Cluster expansion of a lattice gas on the two-sublattice bcc lattice: how to share the energy among clusters

The infinite two-sublattice bcc lattice consists of the integer points (x, y, z) with all three coordinates even (type A) or all odd (type B), with metric R² = x² + y² + z². Each site has an occupation n = 0 or 1, and H = Σ V nᵢnⱼ + Σ W nᵢnⱼnₖ − Σ μ nᵢ, counting each pair once, with couplings labelled by symmetry class. W₁ acts on every image of the triangle (0,0,0), (2,0,0), (1,1,1) (6 per site). W₂ acts on every image of the triangle (0,0,0), (−1,1,1), (1,1,1) (6 per site).

class | R² | example | pairs per site
1 | 3 | (0,0,0) to (1,1,1), A–B | 4

Bound the ground-state energy per site, E₀, for (V₁, W₁, W₂, μ) = (4, −1, 1, 23), (6, 2, −1, 35) and (3, 1, 1, 37).

Lower bounds given as decimals are rounded down. Gaps come from the printed bounds.

With spatial averages θ = ⟨n⟩, P = ⟨nᵢnⱼ⟩ and T = ⟨nᵢnⱼnₖ⟩, the energy per site is E = 4V₁P₁ + 6W₁T₁ + 6W₂T₂ − (1/2)μθ_A − (1/2)μθ_B. If a cluster's energy ε averages to E over its symmetry images, then E₀ ≥ min ε. Equal shares divide each coefficient by the number of such terms in the cluster. Optimized shares, from a linear program, move weight between terms that are congruent under the lattice's symmetries. Consistent marginals also allow differences of congruent products that are not in H, which average to zero too. Every bound is checked exactly on all states. The clusters need not be nested, and a site's letter also stands for its value.

sites | cluster | terms in θ_A, θ_B, P₁, T₁, T₂ | states up to symmetry
6 | a (1,1,−1), b (0,0,0), c (2,0,0), d (0,2,0), e (2,2,0), f (1,1,1) | 4, 2, 8, 8, 4 | 18
8 | a (−1,1,−1), b (1,1,−1), c (0,0,0), d (2,0,0), e (0,2,0), f (2,2,0), g (−1,1,1), k (1,1,1) | 4, 4, 12, 10, 10 | 100
11 | a (−1,−1,−1), b (1,−1,−1), c (−1,1,−1), d (1,1,−1), e (−2,0,0), f (0,0,0), g (2,0,0), k (−1,−1,1), l (1,−1,1), m (−1,1,1), o (1,1,1) | 3, 8, 16, 8, 20 | 246
13 | a (0,0,0), b (2,0,0), c (0,2,0), d (2,2,0), e (1,−1,1), f (−1,1,1), g (1,1,1), k (3,1,1), l (1,3,1), m (0,0,2), o (2,0,2), p (0,2,2), r (2,2,2) | 8, 5, 24, 28, 16 | 708

The 6-site cluster can be checked by hand. The table below lists its states up to symmetry, with their sums of the terms in θ_A, θ_B, P₁, T₁, T₂, and their energies.
For (4, −1, 1, 23), equal shares for (θ_A, θ_B, P₁, T₁, T₂) are (−23/8, −23/4, 2, −3/4, 3/2), which gives ε₁ ≥ −49/4.
For (6, 2, −1, 35), equal shares are (−35/8, −35/4, 3, 3/2, −3/2), which gives ε₂ ≥ −35/2.
For (3, 1, 1, 37), equal shares are (−37/8, −37/4, 3/2, 3/4, 3/2), which gives ε₃ ≥ −75/4.

abcdef | sums of its terms | 8ε₁ | 8ε₂ | 8ε₃
000000 | 0, 0, 0, 0, 0 | 0 | 0 | 0
000001 | 0, 1, 0, 0, 0 | −46 | −70 | −74
000010 | 1, 0, 0, 0, 0 | −23 | −35 | −37
000011 | 1, 1, 1, 0, 0 | −53 | −81 | −99
000110 | 2, 0, 0, 0, 0 | −46 | −70 | −74
000111 | 2, 1, 2, 1, 0 | −66 | −80 | −118
001100 | 2, 0, 0, 0, 0 | −46 | −70 | −74
001101 | 2, 1, 2, 0, 0 | −60 | −92 | −124
001110 | 3, 0, 0, 0, 0 | −69 | −105 | −111
001111 | 3, 1, 3, 2, 0 | −79 | −79 | −137
011110 | 4, 0, 0, 0, 0 | −92 | −140 | −148
011111 | 4, 1, 4, 4, 0 | −98 | −66 | −150
100001 | 0, 2, 0, 0, 0 | −92 | −140 | −148
100011 | 1, 2, 2, 0, 1 | −71 | −139 | −149
100111 | 2, 2, 4, 2, 2 | −62 | −114 | −138
101101 | 2, 2, 4, 0, 2 | −50 | −138 | −150
101111 | 3, 2, 6, 4, 3 | −53 | −89 | −127
111111 | 4, 2, 8, 8, 4 | −56 | −40 | −104

For (4, −1, 1, 23), take vacancies only where x + y + z ≡ 1 mod 4 (4-site cell, space group Fm-3m). Its moments (θ_A, θ_B, P₁, T₁, T₂) are (1, 1/2, 1/2, 1/2, 0), so E₀ ≤ −49/4. The table gives a lowest state of each cluster under equal shares, and its lower bounds. Gaps, in brackets, are relative to the ordering energy (a uniformly random configuration’s energy minus this one’s), −15/2 + 49/4 = 19/4. Consistent marginals gain nothing over optimized shares on these clusters. An entry “same” repeats the bound to its left.

sites | lowest state | equal | optimized
6 | 011111 | −49/4 | same
8 | 00111110 | −1477/120 (1.2%) | −49/4
11 | 01101111001 | −49/4 | same
13 | 1111110111111 | −13.462 (26%) | −49/4

So E₀ = −49/4. On 8 sites equal shares pick 00111110, which, averaged over the cluster's symmetries, gives ⟨a⟩ = 1/2 but ⟨b⟩ = 0, although these are congruent.

For (6, 2, −1, 35), take particles on type A and vacancies on type B. Its moments are (1, 0, 0, 0, 0), so E₀ ≤ −35/2. Gaps, in brackets, are relative to the ordering energy, −43/4 + 35/2 = 27/4. Consistent marginals gain nothing over optimized shares on these clusters.

sites | lowest state | equal | optimized
6 | 011110 | −35/2 | same
8 | 10011110 | −739/40 (14%) | −35/2
11 | 11111011111 | −587/30 (31%) | −35/2
13 | 0000111110000 | −35/2 | same

So E₀ = −35/2. On 8 sites equal shares pick 10011110, which gives ⟨c⟩ = 1/2 but ⟨d⟩ = 1.

For (3, 1, 1, 37), take the structure found for (4, −1, 1, 23). Its moments are (1, 1/2, 1/2, 1/2, 0), so E₀ ≤ −75/4. Gaps, in brackets, are relative to the ordering energy, −14 + 75/4 = 19/4. Consistent marginals gain nothing over optimized shares on these clusters.

sites | lowest state | equal | optimized
6 | 011111 | −75/4 | same
8 | 10111110 | −427/20 (55%) | −75/4
11 | 11111011111 | −673/30 (78%) | −75/4
13 | 1111110111111 | −1531/70 (66%) | −75/4

So E₀ = −75/4.

The linear programs for the two largest clusters took 0.1 s on 11 sites and 0.6 s on 13 sites.